Closed-walk bounds for the Γ-matrix Kitaev model on a 2/7-depleted simple cubic lattice, K = (3, 3, 3, 1)

Spins 3/2, each with five anticommuting Hermitian matrices Γ that square to 1, sit on an infinite simple cubic lattice with 2/7 of its sites removed. Its 3D cell has five sites (A1, A2, B1, B2, C), and B2(1,0,0) is B2 shifted by (1,0,0) cells. Each cell's eleven bonds form four symmetry classes:
class 1, K₁ = 3: A1–B2, A1–B2(1,0,0), A2–B1, A2–B1(−1,0,0) (making chains)
class 2, K₂ = 3: A1–C, A1–C(1,0,0), A2–C(0,0,−1), A2–C(−1,0,−1) (making one-dimensional strands)
class 3, K₃ = 3: A1–B1, A2–B2 (making dimers)
class 4, K₄ = 1: B1–B2(0,−1,0) (making dimers)
A site uses a different Γ for each of its bonds in H = Σ K ΓᵢΓⱼ. Bound the ground-state energy per site, e, without assuming a flux sector.

Bounds are rounded outwards (lower ones down, upper ones up), and any percentage after “over” down. Gaps come from the printed bounds.

Kitaev's mapping turns H into free Majorana fermions with conserved bond signs uᵢⱼ = −uⱼᵢ = ±1. For the best signs, e = −⟨|ε|⟩/2, averaged over the eigenvalues ε of Mᵢⱼ = iKuᵢⱼ. Row sums show |ε| ≤ 15. The moments μₙ = ⟨εⁿ⟩ count closed walks, and odd loops cancel against their reverses. Let w₁, w₂, w₃ be the mean product of iu around these loops, from −1 (π flux) to 1:
w₁: A1–B1–A2–B2, two squares a cell
w₂: A2–B1–A2(1,0,0)–C(0,0,−1), two squares a cell
w₃: A1–C–A2(1,0,1)–C(1,0,0), one square a cell
With ΣK² = 45 at A1, 28 at B1 and 36 at C,
  μ₂ = 182/5
  μ₄ = 12206/5 + (1296/5)w₁ + (1296/5)w₂ + (648/5)w₃
  μ₆ = 193396 + 42768w₁ + (229392/5)w₂ + (122472/5)w₃ + (105948/5)v
where −1 ≤ v ≤ 1 averages the 13 further loops a cell that 6 steps can trace.

Cauchy–Schwarz gives e ≥ −√μ₂/2 ≥ −3.0167. An even polynomial that touches t = |ε| from above at 4 and 8 uses more:
  180224 + 19200t² − 192t⁴ + t⁶ − 110592t = (t − 4)²(t − 8)²(176 + 24t + t²) ≥ 0.
Averaging gives 110592⟨|ε|⟩ ≤ 3018948/5 − (34992/5)w₁ − 3888w₂ − (1944/5)w₃ + (105948/5)v, which is at most 3181272/5, at w₁ = −1, w₂ = −1, w₃ = −1 and v = 1. So e ≥ −132553/46080 > −2.8766.

For a trial sector, take u = 1 along each bond as listed, but −1 on A2–C(−1,0,−1), A1–B1, A1(0,0,1)–B2(0,0,1), A1(0,0,1)–B2(1,0,1) and A2(0,0,1)–C(−1,0,0), repeated by (2,0,0), (1,0,1) and (0,1,0). Then w₁ = −1, w₂ = −1 and w₃ = −1, and this sector has μ₄ = 8966/5 and μ₆ = 472232/5. Hölder's inequality gives e ≤ −√(μ₂³/μ₄)/2 ≤ −2.5930, and polynomials under |ε| of degree 8 and 32 give −2.6740 and −2.7235. An uncertified band sum is −2.7264.

Any even polynomial above |ε| on [0, 15] bounds e from below once every loop is given its worst flux. A linear program picks one of each degree, and Sturm's theorem checks it. The last two columns describe the uncertified optimum, and like the gap they use the loop relations.
degree | loop types | e ≥ | with loop relations | relative gap to −2.7235 | touches at t | w₁, w₂, w₃
2 | 0 | −3.0167 | −3.0167 | 11% | 6.0 | –
4 | 3 | −2.9716 | −2.9716 | 9.1% | 5.8, 15.0 | −1, −1, −1
6 | 8 | −2.8759 | −2.8390 | 4.2% | 3.7, 7.8 | −0.86, −0.86, −0.86
8 | 31 | −2.8759 | −2.8204 | 3.6% | 3.0, 7.4, 15.0 | −1, −0.91, −0.91
10 | 146 | −2.8759 | −2.7885 | 2.4% | 2.1, 7.0, 9.8 | −0.96, −0.96, −0.96
The 4540 loop relations at degree 10 are among the linear inequalities that follow when two loops' signs fix that of a third.

The best lower bound is the table's entry for degree 10 with loop relations, from a separate polynomial that isn't printed. So −2.7885 ≤ e ≤ −2.7235. At degree 10 with the loop relations, w₁ ≥ 0.15 would force e ≥ −2.7227, so over 42% of those squares have π flux; and w₂ ≥ 0.24 would force e ≥ −2.7233, so over 38% of those squares have π flux. The 0.065 between the bounds is too wide for this energy argument to fix the sign of w₁, w₂ or w₃.